A Jastrow factor for the transverse-field Ising model on a graph of seven sites and eight bonds

Each site has a spin ½ with Pauli matrices X, Y, Z, and a string is a product of these. Enclose the lowest eigenvalue E₀ of
  (a) H = −Z₁Z₂ − 3Z₂Z₃ − 3Z₂Z₄ − 3Z₃Z₅ − 3Z₄Z₅ − Z₄Z₆ − Z₅Z₇ − Z₆Z₇ − X₁ − 4X₂ − X₃ − 3X₄ − 4X₅ − X₆ − 4X₇
  (b) H = 2Z₁Z₂ + 3Z₂Z₃ + 2Z₂Z₄ − 3Z₃Z₅ − 3Z₄Z₅ + 3Z₄Z₆ + 3Z₅Z₇ − 3Z₆Z₇ − 5X₁ − 3X₂ − 5X₃ − 3X₄ − 5X₅ − 5X₆ − 3X₇

Bounds are rounded outwards (lower ones down, upper ones up). Percentages come from the rounded numbers as printed.

(a) Call a bond broken if its ZZ term is positive, and let ψ be the product of a factor x for each broken bond. No off-diagonal element of H is positive, so the least value of Hψ/ψ is a lower bound (Barta). Flipping a spin multiplies ψ by x for each of its bonds that breaks, and by 1/x for each that heals. Divide the size of each ZZ coupling into shares for its first and second site. Then Hψ/ψ is a sum over sites of a field term, the coefficient of X times those factors, and a bond term, the shares of the broken bonds minus those of the others. Each site can be minimized separately. Take
bond | x | shares of its two sites
1–2 | 3/4 | 1/4, 3/4
2–3 | 2/3 | 5/2, 1/2
2–4 | 3/4 | 3/2, 3/2
3–5 | 3/5 | 1/2, 5/2
4–5 | 3/4 | 5/4, 7/4
4–6 | 3/4 | 1/2, 1/2
5–7 | 6/7 | 1/4, 3/4
6–7 | 4/5 | 1/4, 3/4
Each line names a site's bonds, and gives its field term plus its bond term for every pattern, in binary order with 1 for broken (00, 01, 10, 11 for two bonds):
  site 1 (1–2), x = (3/4), shares (1/4): −3/4 − 1/4, −4/3 + 1/4; least −13/12
  site 2 (1–2, 2–3, 2–4), x = (3/4, 2/3, 3/4), shares (3/4, 5/2, 3/2): −3/2 − 19/4, −8/3 − 7/4, −27/8 + 1/4, −6 + 13/4, −8/3 − 13/4, −128/27 − 1/4, −6 + 7/4, −32/3 + 19/4; least −25/4
  site 3 (2–3, 3–5), x = (2/3, 3/5), shares (1/2, 1/2): −2/5 − 1, −10/9, −9/10, −5/2 + 1; least −3/2
  site 4 (2–4, 4–5, 4–6), x = (3/4, 3/4, 3/4), shares (3/2, 5/4, 1/2): −81/64 − 13/4, −9/4 − 9/4, −9/4 − 3/4, −4 + 1/4, −9/4 − 1/4, −4 + 3/4, −4 + 9/4, −64/9 + 13/4; least −289/64
  site 5 (3–5, 4–5, 5–7), x = (3/5, 3/4, 6/7), shares (5/2, 7/4, 1/4): −54/35 − 9/2, −21/10 − 4, −96/35 − 1, −56/15 − 1/2, −30/7 + 1/2, −35/6 + 1, −160/21 + 4, −280/27 + 9/2; least −61/10
  site 6 (4–6, 6–7), x = (3/4, 4/5), shares (1/2, 1/4): −3/5 − 3/4, −15/16 − 1/4, −16/15 + 1/4, −5/3 + 3/4; least −27/20
  site 7 (5–7, 6–7), x = (6/7, 4/5), shares (3/4, 3/4): −96/35 − 3/2, −30/7, −56/15, −35/6 + 3/2; least −13/3
So E₀ ≥ −13/12 − 25/4 − 3/2 − 289/64 − 61/10 − 27/20 − 13/3 ≥ −25.1323.

For an upper bound, take these blocks side by side (unnormalized, with Z = 1 on ↑):
  2|↑⟩ + |↓⟩ on site 1, with ⟨X₁⟩ = 4/5, ⟨Z₁⟩ = 3/5
  7|↑↑⟩ + 2|↑↓⟩ + 2|↓↑⟩ + |↓↓⟩ on sites 2 and 4, with ⟨X₂⟩ = ⟨X₄⟩ = 16/29, ⟨Z₂⟩ = ⟨Z₄⟩ = 24/29, ⟨Z₂Z₄⟩ = 21/29
  3|↑↑⟩ + |↑↓⟩ on sites 3 and 5, with ⟨X₃⟩ = 0, ⟨Z₃⟩ = 1, ⟨X₅⟩ = 3/5, ⟨Z₅⟩ = ⟨Z₃Z₅⟩ = 4/5
  3|↑↑⟩ + 2|↑↓⟩ + |↓↑⟩ + |↓↓⟩ on sites 6 and 7, with ⟨X₆⟩ = 2/3, ⟨Z₆⟩ = 11/15, ⟨X₇⟩ = 14/15, ⟨Z₇⟩ = ⟨Z₆Z₇⟩ = 1/3
A term's mean is the product of its parts' means in the blocks. This gives ⟨H⟩ = −(3/5)·(24/29) − 3·(24/29) − 3·(21/29) − 3·(4/5) − 3·(24/29)·(4/5) − (24/29)·(11/15) − (4/5)·(1/3) − 1/3 − 4/5 − 4·(16/29) − 3·(16/29) − 4·(3/5) − 2/3 − 4·(14/15) = −644/29 ≤ −22.2068.

Hence −25.1323 ≤ E₀ ≤ −22.2068, a gap of 13% of the trial energy's depth below the spectrum's mean (at 0). Numerically (uncertified) E₀ ≈ −22.6220, so the lower bound has 86% of the slack.

(b) Take
bond | x | shares of its two sites
1–2 | 3/4 | 3/2, 1/2
2–3 | 2/3 | 5/4, 7/4
2–4 | 4/5 | 5/4, 3/4
3–5 | 3/4 | 2, 1
4–5 | 4/5 | 1, 2
4–6 | 3/4 | 3/4, 9/4
5–7 | 3/4 | 3/2, 3/2
6–7 | 2/3 | 2, 1
The site terms are
  site 1 (1–2), x = (3/4), shares (3/2): −15/4 − 3/2, −20/3 + 3/2; least −21/4
  site 2 (1–2, 2–3, 2–4), x = (3/4, 2/3, 4/5), shares (1/2, 5/4, 5/4): −6/5 − 3, −15/8 − 1/2, −27/10 − 1/2, −135/32 + 2, −32/15 − 2, −10/3 + 1/2, −24/5 + 1/2, −15/2 + 3; least −9/2
  site 3 (2–3, 3–5), x = (2/3, 3/4), shares (7/4, 2): −5/2 − 15/4, −40/9 + 1/4, −45/8 − 1/4, −10 + 15/4; least −25/4
  site 4 (2–4, 4–5, 4–6), x = (4/5, 4/5, 3/4), shares (3/4, 1, 3/4): −36/25 − 5/2, −64/25 − 1, −9/4 − 1/2, −4 + 1, −9/4 − 1, −4 + 1/2, −225/64 + 1, −25/4 + 5/2; least −197/50
  site 5 (3–5, 4–5, 5–7), x = (3/4, 4/5, 3/4), shares (1, 2, 3/2): −9/4 − 9/2, −4 − 3/2, −225/64 − 1/2, −25/4 + 5/2, −4 − 5/2, −64/9 + 1/2, −25/4 + 3/2, −100/9 + 9/2; least −27/4
  site 6 (4–6, 6–7), x = (3/4, 2/3), shares (9/4, 2): −5/2 − 17/4, −45/8 − 1/4, −40/9 + 1/4, −10 + 17/4; least −27/4
  site 7 (5–7, 6–7), x = (3/4, 2/3), shares (3/2, 1): −3/2 − 5/2, −27/8 − 1/2, −8/3 + 1/2, −6 + 5/2; least −4
So E₀ ≥ −21/4 − 9/2 − 25/4 − 197/50 − 27/4 − 27/4 − 4 = −37.44.

For an upper bound, take these blocks side by side:
  2|↑⟩ + 3|↓⟩ on site 1, with ⟨X₁⟩ = 12/13, ⟨Z₁⟩ = −5/13
  2|↑↑⟩ + 5|↑↓⟩ + |↓↑⟩ + |↓↓⟩ on sites 2 and 3, with ⟨X₂⟩ = 14/31, ⟨Z₂⟩ = 27/31, ⟨X₃⟩ = 22/31, ⟨Z₃⟩ = ⟨Z₂Z₃⟩ = −21/31
  |↑↑⟩ + |↑↓⟩ + 5|↓↑⟩ + 2|↓↓⟩ on sites 4 and 6, with ⟨X₄⟩ = 14/31, ⟨Z₄⟩ = −27/31, ⟨X₆⟩ = 22/31, ⟨Z₆⟩ = 21/31, ⟨Z₄Z₆⟩ = −21/31
  2|↑↑⟩ + |↑↓⟩ + 6|↓↑⟩ + 2|↓↓⟩ on sites 5 and 7, with ⟨X₅⟩ = ⟨X₇⟩ = 28/45, ⟨Z₅⟩ = −7/9, ⟨Z₇⟩ = 7/9, ⟨Z₅Z₇⟩ = −29/45
This gives ⟨H⟩ = 2·(−5/13)·(27/31) + 3·(−21/31) + 2·(27/31)·(−27/31) − 3·(−21/31)·(−7/9) − 3·(−27/31)·(−7/9) + 3·(−21/31) + 3·(−29/45) − 3·(21/31)·(7/9) − 5·(12/13) − 3·(14/31) − 5·(22/31) − 3·(14/31) − 5·(28/45) − 5·(22/31) − 3·(28/45) ≤ −32.7781.

Hence −37.44 ≤ E₀ ≤ −32.7781, a gap of 14% of the trial energy's depth below the spectrum's mean (at 0). Numerically E₀ ≈ −33.8509, so the lower bound has 77% of the slack.